Effective mass along ∇z from the ground state's density, in a rhombohedral lattice with space group R3̄c

In the infinite continuum, H = −∇² + (∇²√ρ)/√ρ has ground state √ρ, where

ρ = 1 + 0.15 C₁ − 0.08 C₂
C₁ = cos(x − 2z) + cos(y + 2z) + cos(x − y + 2z)
C₂ = cos(3x − 2y − z) − cos(3x − y + z) − cos(2x − 3y − z) + cos(2x + y + z) + cos(x − 3y + z) − cos(x + 2y − z)

The coordinates are the phases of the reciprocal basis vectors, in which ∇² = ∂x² + ∂x∂y + ∂y² + 0.75∂z². For small k along ∇z the lowest band is φ|k|². Bound φ = m/m*, which is also a mean-field condensate's superfluid fraction at this density.

Bounds are rounded outwards (lower ones down, upper ones up). Percentages come from the printed numbers.

For periodic u, the state √ρ exp(iκ(z + u)) has energy κ²J, where J = ⟨ρ|∇(z + u)|²⟩ is a mean over the cell. The best u is exact to order κ², so φ = min J/0.75. Subdividing the cell proves 0.41 ≤ ρ ≤ 1.46, so φ ≥ 0.41. By Cauchy–Schwarz, any conserved current also gives a lower bound. A uniform one gives φ ≥ 1/⟨1/ρ⟩ ≥ 0.93, and straight streamlines (Leggett) the mean of each line's harmonic mean, φ ≥ 0.93. At fixed z, ρ averages to 1, so no u(z) improves on φ ≤ 1.

Any u has a residual r = ∇·ρ∇(z + u), and correcting it would lower J by exactly ⟨r (−∇·ρ∇)⁻¹ r⟩. Replacing ρ there by its extremes puts the minimum between J − R/0.41 and J − R/1.46, where R = ⟨r (−∇²)⁻¹ r⟩. These eleven waves are needed, with −∇²f = tf:

wave | t | mean square
f₁ = sin(x − 2z) − sin(y + 2z) − sin(x − y + 2z) | 4 | 3/2
f₂ = sin(3x − 2y − z) + sin(3x − y + z) − sin(2x − 3y − z) − sin(2x + y + z) − sin(x − 3y + z) − sin(x + 2y − z) | 7.75 | 3
f₃ = [sin(2x − y) − sin(x − 2y) − sin(x + y)] cos 3z | 9.75 | 3/4
f₄ = sin(3x − 2y + 2z) − sin(3x − y − 2z) + sin(2x − 3y + 2z) − sin(2x + y − 2z) − sin(x − 3y − 2z) + sin(x + 2y + 2z) | 10 | 3
f₅ = sin(x + 4z) − sin(y − 4z) − sin(x − y − 4z) | 13 | 3/2
f₆ = sin(4x − 3y + z) + sin(4x − y − z) − sin(3x − 4y + z) − sin(3x + y − z) − sin(x − 4y − z) − sin(x + 3y + z) | 13.75 | 3
f₇ = sin(2x − 4z) − sin(2y + 4z) − sin(2x − 2y + 4z) | 16 | 3/2
f₈ = [sin(4x − 2y) − sin(2x − 4y) − sin(2x + 2y)] cos 3z | 18.75 | 3/4
f₉ = sin(4x − 2z) − sin(4y + 2z) − sin(4x − 4y + 2z) | 19 | 3/2
f₁₀ = sin(5x + 2z) − sin(5y − 2z) − sin(5x − 5y − 2z) | 28 | 3/2
f₁₁ = sin(6x − 4y − 2z) − sin(6x − 2y + 2z) + sin(4x − 6y − 2z) − sin(4x + 2y + 2z) − sin(2x − 6y + 2z) + sin(2x + 4y − 2z) | 31 | 3

∇z·∇C₁ = 1.5 f₁ and ∇z·∇C₂ = 0.75 f₂. So u = 0 has r = 0.225 f₁ − 0.06 f₂ and R = 0.225²×(3/2)/4 + 0.06²×3/7.75 ≈ 0.02038, giving 0.933 ≤ φ ≤ 0.982. Next vary u in f₁ and f₂.

−∇·(C₁∇f₁) = −(13/2) f₅ + 4 f₇
−∇·(C₂∇f₁) = −f₂ + 3 f₃ − (5/2) f₆ + (15/2) f₈
−∇·(C₁∇f₂) = (23/8) f₂ + (27/4) f₃ + (35/8) f₆ + (45/4) f₈
−∇·(C₂∇f₂) = −2 f₁ − 5 f₄ − (19/2) f₉ + 14 f₁₀ + (31/4) f₁₁

With coefficients c₁ and c₂, J = 0.75 − 0.675 c₁ + 0.36 c₂ + 6 c₁² + 0.48 c₁c₂ + 24.54375 c₂². Near its minimum, u = 0.057 f₁ − 0.008 f₂ has J ≈ 0.72949 and
r = −0.00172 f₁ + 0.00089 f₂ + 0.02178 f₃ + 0.0032 f₄ + 0.055575 f₅ − 0.00615 f₆ − 0.0342 f₇ + 0.0477 f₈ + 0.00608 f₉ − 0.00896 f₁₀ − 0.00496 f₁₁.
Then R ≈ 0.000616 (its largest parts being 58% from f₅, 18% from f₇ and 15% from f₈), so 0.9706 ≤ φ ≤ 0.9721. The best u has the symmetry of ∇z·∇ρ, and all such waves up to a cutoff give:

symmetrized waves in u | J/0.75 ≤ | φ ≥ | φ ≤ | width/(1 − φ) | time
3 with t ≤ 7.75 | 0.9727 | 0.9706 | 0.9722 | 5.7% | 0.9 ms
7 with t ≤ 13 | 0.97211 | 0.97130 | 0.97189 | 2.1% | 0.8 ms
16 with t ≤ 22 | 0.971796 | 0.971676 | 0.971762 | 0.30% | 0.9 ms
37 with t ≤ 37.75 | 0.9717429 | 0.9717339 | 0.9717404 | 0.023% | 1 ms
82 with t ≤ 64.75 | 0.97173864 | 0.97173819 | 0.97173851 | 0.0011% | 2 ms

So 1.02908343 ≤ m*/m ≤ 1.02908377. Second order in ρ − 1 gives 1 − 0.02038/0.75, which is provably too high, by about 3.9% of 1 − φ. Along ∇x, φ lies in [0.9861, 0.9862], so that direction is lighter.

Changing the modulation gives:

ρ | second order | certified φ
1 + 0.075 C₁ − 0.04 C₂ | 0.9932 | [0.9931, 0.9932]
1 − 0.08 C₂ | 0.9981 | [0.9981, 0.9982]
1 + 0.15 C₁ | 0.9747 | [0.9740, 0.9741]